Ising triangular-lattice fragment of seven spins with a mode that stretches three bonds

With Pauli matrices X, Y, Z, and no cut-off on the quanta, whose energy is the unit,
H = h + a†a + gV(a + a†), g = 0.5,
h = 0.5(X₁ + X₂ + X₃ + X₄ + X₅ + X₆ + X₇) − 0.25(Z₁Z₂ + Z₂Z₃ + Z₂Z₄ + Z₄Z₅ + Z₄Z₆ + Z₅Z₆ + Z₅Z₇ + Z₆Z₇),
V = Z₁Z₂ + Z₄Z₆ + Z₅Z₇.
Enclose the lowest energy E.

Bounds are rounded outwards (lower ones down, upper ones up). Gaps come from the printed numbers.

h has the lowest level −3.814. With |A|² = A†A, dropping |a + gV|² leaves h − 0.25V² ≥ −5.179, where
V² = 3 + 2(Z₁Z₂Z₄Z₆ + Z₁Z₂Z₅Z₇ + Z₄Z₅Z₆Z₇).
The bound ignores the commutators
C = [h, V] = −i(Y₁Z₂ + Z₁Y₂ + Y₄Z₆ + Z₄Y₆ + Y₅Z₇ + Z₅Y₇),
D = [V, C] = −2(X₁ + X₂ + X₄ + X₅ + X₆ + X₇),
C†C = 6 + 2(X₁X₂ + X₄X₆ + X₅X₇) + 2(Y₁Z₂Y₄Z₆ + Y₁Z₂Z₄Y₆ + Z₁Y₂Y₄Z₆ + Z₁Y₂Z₄Y₆ + Y₁Z₂Y₅Z₇ + Y₁Z₂Z₅Y₇ + Z₁Y₂Y₅Z₇ + Z₁Y₂Z₅Y₇ + Y₄Y₅Z₆Z₇ + Y₄Z₅Z₆Y₇ + Z₄Y₅Y₆Z₇ + Z₄Z₅Y₆Y₇).

Eigenstates have ⟨[H, Va]⟩ = ⟨(C − V)a − gV²⟩ = 0. Adding cg times this and its adjoint turns the square into |a + g(1 − c)V − gcC|², and leaves h − g²[(1 + c²)V² − c(1 − c)D + c²C†C]. Its lowest level, a lower bound on E for any c, is at least −5.117 at c = 0.05, −5.086 at 0.1, −5.084 at 0.15, −5.113 at 0.2 and −5.171 at 0.25 (near the best of eleven values tried, 70 ms in all). For c = 0.15 the operator is
h − 0.255625V² + 0.031875D − 0.005625C†C = −0.800625 + 0.43625(X₁ + X₂ + X₄ + X₅ + X₆ + X₇) + 0.5X₃ − 0.01125(X₁X₂ + X₄X₆ + X₅X₇) − 0.25(Z₁Z₂ + Z₂Z₃ + Z₂Z₄ + Z₄Z₅ + Z₄Z₆ + Z₅Z₆ + Z₅Z₇ + Z₆Z₇) − 0.01125(Y₁Z₂Y₄Z₆ + Y₁Z₂Z₄Y₆ + Z₁Y₂Y₄Z₆ + Z₁Y₂Z₄Y₆ + Y₁Z₂Y₅Z₇ + Y₁Z₂Z₅Y₇ + Z₁Y₂Y₅Z₇ + Z₁Y₂Z₅Y₇ + Y₄Y₅Z₆Z₇ + Y₄Z₅Z₆Y₇ + Z₄Y₅Y₆Z₇ + Z₄Z₅Y₆Y₇) − 0.51125(Z₁Z₂Z₄Z₆ + Z₁Z₂Z₅Z₇ + Z₄Z₅Z₆Z₇).

The adiabatic bound works with the coordinate q = (a + a†)/2 instead. The zero-point energy of an oscillator of frequency κ gives a†a ≥ (1 − κ²)q² − (1 − κ)/2, and what is left can be minimized at each q. The lowest level of h + qV is concave in q, so it lies above its chords, and its slope is at most 3 in size. At q = −1.75, −1.5, …, 1.75 it is at least −7.916, −7.214, −6.526, −5.86, −5.228, −4.651, −4.163, −3.814, −3.658, −3.72, −3.979, −4.391, −4.908, −5.495, −6.129. With κ = 0.15 the worst piece is −3.086 + 2.752q + 0.9775q² − 0.425, at q ≈ −1.408, so E ≥ −5.448. A finer and wider grid gives −5.446 at κ = 0.15, and a coherent state at q = −1.375 gives E ≤ −4.976.

Ritz gives −4.298 with 1 quantum, −4.614 with 2, −4.915 with 4 and −5.0072 with 8. From below, E ≥ x if every 128×128 pivot Fₙ = h + n − x − (n + 1)g²VFₙ₊₁⁻¹V is positive, where a completed square shows Fₙ ≥ n/2 for large n. With that and Ritz at 23 quanta, E is in [−5.0084555, −5.0084554] (0.5 s). Relative to the shift from h's level (≈ 1.19) the gaps are 14% (square), 6.3% (commutator) and 37% (adiabatic).

uncertified means | h | V² | D | C†C
lowest level at c = 0 | −3.42 | 7.04 | 6.27 | 7.27
at c = 0.15 | −3.24 | 7.64 | 4.89 | 7.43
Ritz state, with ⟨a†a⟩ ≈ 1.8 | −3.14 | 7.84 | 4.26 | 8.26

As g varies, with the lower bounds on the left:
g | square | commutator (c) | adiabatic (κ) | E | coherent state
0.125 | −3.876 | −3.859 (0.2) | −3.977 (0.82) | [−3.848, −3.847] | −3.832
0.25 | −4.077 | −4.015 (0.2) | −4.228 (0.55) | [−3.974, −3.973] | −3.919
0.375 | −4.479 | −4.377 (0.15) | −4.667 (0.25) | [−4.300, −4.299] | −4.237
0.5 | −5.179 | −5.084 (0.15) | −5.446 (0.15) | [−5.009, −5.008] | −4.976
0.75 | −7.673 | −7.626 (0.05) | −8.062 (0.05) | [−7.583, −7.582] | −7.574
1 | −11.484 | −11.458 (0.03) | −11.925 (0.05) | [−11.431, −11.430] | −11.426